Classical Heisenberg spins on the square-octagon lattice, with J₁, J₂, J₄, J₅ and J₆

The infinite square-octagon lattice consists of the integer points (x, y) with exactly one coordinate divisible by 3, with metric R² = x² + y². Each site has a classical unit vector S in three dimensions, and H = Σ J Sᵢ·Sⱼ, counting each pair once, with couplings labelled by symmetry class.

class | R² | example | pairs per site
1 | 1 | (1,0) to (2,0) | 1/2
2 | 2 | (1,0) to (0,1) | 1
4 | 5 | (2,0) to (0,1) | 2
5 | 8 | (2,0) to (0,2) | 1
6 | 9 | (−2,0) to (1,0) | 1

Bound the ground-state energy per site, E₀, for (J₁, J₂, J₄, J₅, J₆) = (−4, 1, 1, −1, 1), (8, 3, 3, 1, 1), (5, 2, 1, 1, −1) and (5, −1, −1, −1, −1).

Decimal bounds are rounded outwards (lower ones down, upper ones up). The field that saturates the spins is rounded up, and gaps come from the printed bounds.

The Luttinger–Tisza method relaxes |S| = 1 on every site to ⟨|S|²⟩ = 1 on average. The energy is then a quadratic form in Fourier modes, so E₀ ≥ min λ(k), where λ is the lowest eigenvalue of Λ = ½ Σ J e^(ik·r), summed over the separations r from one sublattice to another. Here k·r = ux + vy, and the sublattices are those of (0,1), (1,0), (0,2) and (2,0). The nonzero upper entries are
Λ₁₁ = Λ₃₃ = J₆ cos 3v
Λ₁₂ = (1/2)J₂ e^(i(u−v)) + (1/2)J₄(e^(i(u+2v)) + e^(i(−2u−v))) + (1/2)J₅ e^(i(−2u+2v))
Λ₁₃ = (1/2)J₁ e^(iv)
Λ₁₄ = Λ₂₃ = (1/2)J₂ e^(i(−u−v)) + (1/2)J₄(e^(i(2u−v)) + e^(i(−u+2v))) + (1/2)J₅ e^(i(2u+2v))
Λ₂₂ = Λ₄₄ = J₆ cos 3u
Λ₂₄ = (1/2)J₁ e^(iu)
Λ₃₄ = (1/2)J₂ e^(i(−u+v)) + (1/2)J₄(e^(i(2u+v)) + e^(i(−u−2v))) + (1/2)J₅ e^(i(2u−2v))

Symmetric points of the zone, with some exact eigenvalues, are:
k₁ = (0°, 0°): (J₁ − 2J₂ − 4J₄ − 2J₅ + 2J₆)/2, (2J₆ − J₁)/2 (×2), (J₁ + 2J₂ + 4J₄ + 2J₅ + 2J₆)/2
k₂ = (60°, 0°): (J₁ − 2J₆)/2, (2J₆ − J₁)/2, and two more
k₃ = (60°, 60°): (2J₂ + 2J₅ − J₁ − 4J₄ − 2J₆)/2, (4J₄ − J₁ − 2J₂ − 2J₅ − 2J₆)/2, (J₁ − 2J₆)/2 (×2)

For (−4, 1, 1, −1, 1), in terms of each class's mean C = ⟨Sᵢ·Sⱼ⟩, the energy per site is E = −2C₁ + C₂ + 2C₄ − C₅ + C₆ ≥ −7. A squared sum of the spins a, b, c, … of a cluster is never negative, and averaging it over the cluster's symmetry images constrains these means. Brackets give the classes of its pairs. Elaborate squares can do better than simple ones, but are listed only where they match the best bound from λ.
On the 4-site cluster a (1,0), b (2,0), c (0,1), d (0,2) [ab, cd in class 1; ac in 2; ad, bc in 4; bd in 5], ⟨|a − b − c + d|²⟩ = 4 − 4C₁ − 2C₂ + 4C₄ − 2C₅, so L₁ = 2 − 2C₁ − C₂ + 2C₄ − C₅ ≥ 0.
On the 4-site cluster a (0,−2), b (−2,0), c (1,0), d (0,1) [cd in 2; ac, bd in 4; ab in 5; ad, bc in 6], ⟨|a + b + c + d|²⟩ = 4 + 2C₂ + 4C₄ + 2C₅ + 4C₆, so L₂ = 2 + C₂ + 2C₄ + C₅ + 2C₆ ≥ 0.
On (1,0), (2,0), (0,2) [ab in 1; ac in 4; bc in 5], L₃ = ⟨|a − b + c|²⟩ = 3 − 2C₁ + 2C₄ − 2C₅ ≥ 0.
On a (−2,0), b (1,0), c (0,1), d (0,2) [cd in 1; bc in 2; ac, bd in 4; ad in 5; ab in 6], L₄ = ⟨|a + b + 2c − d|²⟩ = 7 − 4C₁ + 4C₂ + 2C₄ − 2C₅ + 2C₆ ≥ 0. So E + 7/2 = (1/4)L₁ + (1/4)L₂ + (1/4)L₃ + (1/4)L₄ ≥ 0.
In floating point, λ = −3, −3, −3 at the symmetric points. The least found is −3.1623, at k = (30°, 30°). A grid of N steps along each reciprocal period misses at most B(2π/N)²/8, where B sums bounds on Λ's second derivatives in those phases. With B = 14/3, the grids N = 8, 64, 8192 (refined only where needed, in interval arithmetic) each have the least λ = −3.16227766, and so prove E₀ ≥ −3.53, −3.1679, −3.1623, in 10 s.
Coplanar spins at azimuth k·r + φ on the site at r (one φ for each sublattice), with k = (90°, 30°), φ = (0°, 48.4°, −11.6°, −60°), all at polar angle 90° (as whenever none is given), have C = (0.9489, −0.6578, −0.4744, −0.3422, 0) and E ≤ −3.1622. So −3.1623 ≤ E₀ ≤ −3.1622. Relative to the size of the upper bound, the gaps were 121% (bonds), 11% (squares) and 0.0032% (Luttinger–Tisza, all from the grid and rounding). The lower bound used only ⟨|S|²⟩ = 1, so it holds for every mode. The uniform mode has eigenvalue 1, so at magnetization M, E ≥ −3.1623 + 4.1623M², and a field h ≥ 8.33, which adds −hM, saturates the spins.

For (8, 3, 3, 1, 1), E = 4C₁ + 3C₂ + 6C₄ + C₅ + C₆ ≥ −15.
On the sites of L₁, ⟨|a + b + c + d|²⟩ = 4 + 4C₁ + 2C₂ + 4C₄ + 2C₅, so L₅ = 2 + 2C₁ + C₂ + 2C₄ + C₅ ≥ 0.
On a (1,0), b (0,1), c (3,1), d (0,2), e (3,2) [bd, ce in 1; ab in 2; ac, ad in 4; ae in 5; bc, de in a further class 6′, with R² = 9; be, cd in a further class 7, with R² = 10], ⟨|2a + b + c + d − e|²⟩ = 8 + 4C₂ + 8C₄ − 4C₅, so L₆ = 2 + C₂ + 2C₄ − C₅ ≥ 0. So E + 7 = (1/2)L₂ + 2L₅ + (1/2)L₆ + (1 − C₅) ≥ 0.
Here λ = −5, −5.3852, −7 at the symmetric points. The least found is −7, at k₃.
Collinear spins with k = (60°, 60°), φ = (0°, 0°, 120°, 120°) have C = (−1, 1, −1, 1, −1) and E = −7. So E₀ = −7. The gaps were 114% (bonds) and 0 (squares).

For (5, 2, 1, 1, −1), E = (5/2)C₁ + 2C₂ + 2C₄ + C₅ − C₆ ≥ −17/2.
On the sites of L₂, ⟨|c + d − a − b|²⟩ = 4 + 2C₂ − 4C₄ + 2C₅ − 4C₆, so L₇ = 2 + C₂ − 2C₄ + C₅ − 2C₆ ≥ 0.
On the sites of L₄, ⟨|b + c + d − a|²⟩ = 4 + 2C₁ + 2C₂ − 2C₅ − 2C₆, so L₈ = 2 + C₁ + C₂ − C₅ − C₆ ≥ 0.
On the sites of L₄, L₉ = ⟨|2b + c + d − a|²⟩ = 7 + 2C₁ + 4C₂ + 2C₄ − 2C₅ − 4C₆ ≥ 0. So E + 15/4 = (35/32)L₅ + (7/32)L₇ + (1/16)L₈ + (1/8)L₉ + (1/8)(1 + C₂) ≥ 0.
Here λ = −7/2, −7/2, −5/2 at the symmetric points. The least found is −3.5732, at k = (6.2°, 6.2°). With B = 5, the grids N = 8, 64, 8192 have the least λ = −7/2, −3.5727, −3.5732, and so prove E₀ ≥ −3.89, −3.5788, −3.5733.
Coplanar spins with k = (6.2°, 6.2°), φ = (0°, 180°, 109.9°, −70.1°) have C = (−0.43994, −0.43474, −0.25391, −0.14830, 0.94777) and E ≤ −3.5732. So −3.5733 ≤ E₀ ≤ −3.5732. The gaps were 138% (bonds), 4.9% (squares) and 0.0028% (Luttinger–Tisza, all from the grid and rounding).

For (5, −1, −1, −1, −1), E = (5/2)C₁ − C₂ − 2C₄ − C₅ − C₆ ≥ −15/2.
On the sites of L₁, ⟨|a + b − c − d|²⟩ = 4 + 4C₁ − 2C₂ − 4C₄ − 2C₅, so L₁₀ = 2 + 2C₁ − C₂ − 2C₄ − C₅ ≥ 0. So E + 7/2 = L₁₀ + (1/2)(1 + C₁) + (1 − C₆) ≥ 0.
Here λ = −7/2, −7/2, −3/2 at the symmetric points. The least found is −7/2, at k₁ and k₂.
Coplanar spins with k = (120°, 0°), φ = (0°, 180°, 180°, −120°) have C = (−1, 0, 0, 0, 1) and E = −7/2. So E₀ = −7/2. The gaps were 114% (bonds) and 0 (squares).